A waveguide of width 5 with one bulge

x | 0 | 4 | 10 | 12 | 18 | 22 | 28 | 30 | 33
ceiling | 5 | 5 | 4 | 7 | 7 | 5 | 1 | −4 | −1
floor | 0 | −1 | −2 | −1 | −3 | −4 | −5 | −7 | −6

Two hard walls run straight between these heights, and level beyond them. Bound the eigenvalues λₙ of −∇² below the continuum.

Bounds are rounded outwards (lower ones down, upper ones up), and all levels with the potential V are rounded down. Gaps and percentages come from the printed numbers.

The continuum's edge is π²/25 = 0.3947842. A cross-section of width w costs at least V = π²/w², so the lowest level of −f″ + Vf is a lower bound. Trial states f(x) times the local transverse ground state instead see W = V + (π²(a² + ab + b²)/3 + (a − b)²/4)/w², where a and b are the floor's and ceiling's slopes. So every level of −f″ + Wf is an upper bound (Born–Huang).

x | w | a, b | Ww²
0 to 4 | 5 to 6 | −1/4, 0 | 49π²/48 + 1/64 = 10.09
4 to 10 | 6 | −1/6, −1/6 | 37π²/36 = 10.14
10 to 12 | 6 to 8 | 1/2, 3/2 | 25π²/12 + 1/4 = 20.81
12 to 18 | 8 to 10 | −1/3, 0 | 28π²/27 + 1/36 = 10.26
18 to 22 | 10 to 9 | −1/4, −1/2 | 55π²/48 + 1/64 = 11.32
22 to 28 | 9 to 6 | −1/6, −2/3 | 43π²/36 + 1/16 = 11.85
28 to 30 | 6 to 3 | −1, −5/2 | 17π²/4 + 9/16 = 42.51
30 to 33 | 3 to 5 | 1/3, 1 | 40π²/27 + 1/9 = 14.73

At the energy edge − κ², the solution that decays on the left starts with f′/f = κ. By Sturm, a level lies lower exactly if f has a node or ends with f′/f < −κ. In unit steps, integrate with each step's least V at κ = 0.51, and with its largest W at κ = 0.47. The integration carries unrounded values.

to x | w there | least V | f′/f | largest W | f′/f
1 | 21/4 | 0.358 | 0.487 | 0.404 | 0.476
2 | 11/2 | 0.326 | 0.458 | 0.366 | 0.454
3 | 23/4 | 0.299 | 0.427 | 0.334 | 0.423
4 | 6 | 0.274 | 0.398 | 0.305 | 0.391
5 | 6 | 0.274 | 0.385 | 0.282 | 0.359
6 | 6 | 0.274 | 0.379 | 0.282 | 0.344
7 | 6 | 0.274 | 0.376 | 0.282 | 0.336
8 | 6 | 0.274 | 0.375 | 0.282 | 0.333
9 | 6 | 0.274 | 0.374 | 0.282 | 0.331
10 | 6 | 0.274 | 0.374 | 0.282 | 0.330
11 | 7 | 0.201 | 0.321 | 0.578 | 0.532
12 | 8 | 0.154 | 0.258 | 0.425 | 0.512
13 | 25/3 | 0.142 | 0.211 | 0.160 | 0.329
14 | 26/3 | 0.131 | 0.172 | 0.148 | 0.227
15 | 9 | 0.122 | 0.135 | 0.137 | 0.154
16 | 28/3 | 0.113 | 0.100 | 0.127 | 0.092
17 | 29/3 | 0.106 | 0.064 | 0.118 | 0.032
18 | 10 | 0.099 | 0.026 | 0.110 | −0.033
19 | 39/4 | 0.099 | −0.010 | 0.119 | −0.092
20 | 19/2 | 0.104 | −0.042 | 0.125 | −0.155
21 | 37/4 | 0.109 | −0.070 | 0.132 | −0.234
22 | 9 | 0.115 | −0.096 | 0.140 | −0.352
23 | 17/2 | 0.122 | −0.121 | 0.164 | −0.559
24 | 8 | 0.137 | −0.135 | 0.185 | −1.237
25 | 15/2 | 0.154 | −0.134 | 0.211 | node
26 | 7 | 0.175 | −0.108 | 0.242 | –
27 | 13/2 | 0.201 | −0.047 | 0.281 | –
28 | 6 | 0.234 | 0.051 | 0.329 | –
29 | 9/2 | 0.274 | 0.175 | 2.099 | –
30 | 3 | 0.487 | 0.425 | 4.723 | –
31 | 11/3 | 0.734 | 0.684 | 1.637 | –
32 | 13/3 | 0.526 | 0.641 | 1.096 | –
33 | 5 | 0.395 | 0.554 | 0.785 | –

The first ends above −0.51 with no node, so no level is below 0.1346. The second has a node, so λ₁ ≤ 0.1739. These and finer steps give these levels, where with V only the first is a bound:

step | levels with V | with W
1 | 0.1385, 0.2179, 0.2979, 0.3513 | 0.1660, 0.2771, 0.3433
1/4 | 0.1420, 0.2250, 0.3054, 0.3593 | 0.1615, 0.2682, 0.3381
1/32 | 0.1431, 0.2271, 0.3076, 0.3617 | 0.1603, 0.2657, 0.3366

Cutting off a lead 1.5 widths down with a Robin wall of coefficient κ leaves a tail that costs at least its threshold minus κ². So λₙ is at least the smaller of that and the cut region's n-th level, which finite elements bound by Lehmann–Goerisch. The same functions, with tails that decay at the rate κ, give upper bounds. Binding is the edge minus the upper bound.

n | κ | lower | upper | binding/edge | gap/binding
1 | 0.4874 | 0.157106 | 0.157107 | 60.2% | 0.00042%
2 | 0.3803 | 0.250120 | 0.250121 | 36.6% | 0.00069%
3 | 0.2658 | 0.324074 | 0.324076 | 17.9% | 0.0028%
4 | 0.122 | 0.379886 | 0.379889 | 3.77% | 0.020%

Neumann cuts at x = 0 and 33 leave level 5 at or above 0.4515, so exactly four levels lie below the edge. Of the binding energies of the first four, in steps of 1/32, V gives 106%, 116%, 123% and 222%, and W gives 99%, 89%, 82% and nothing.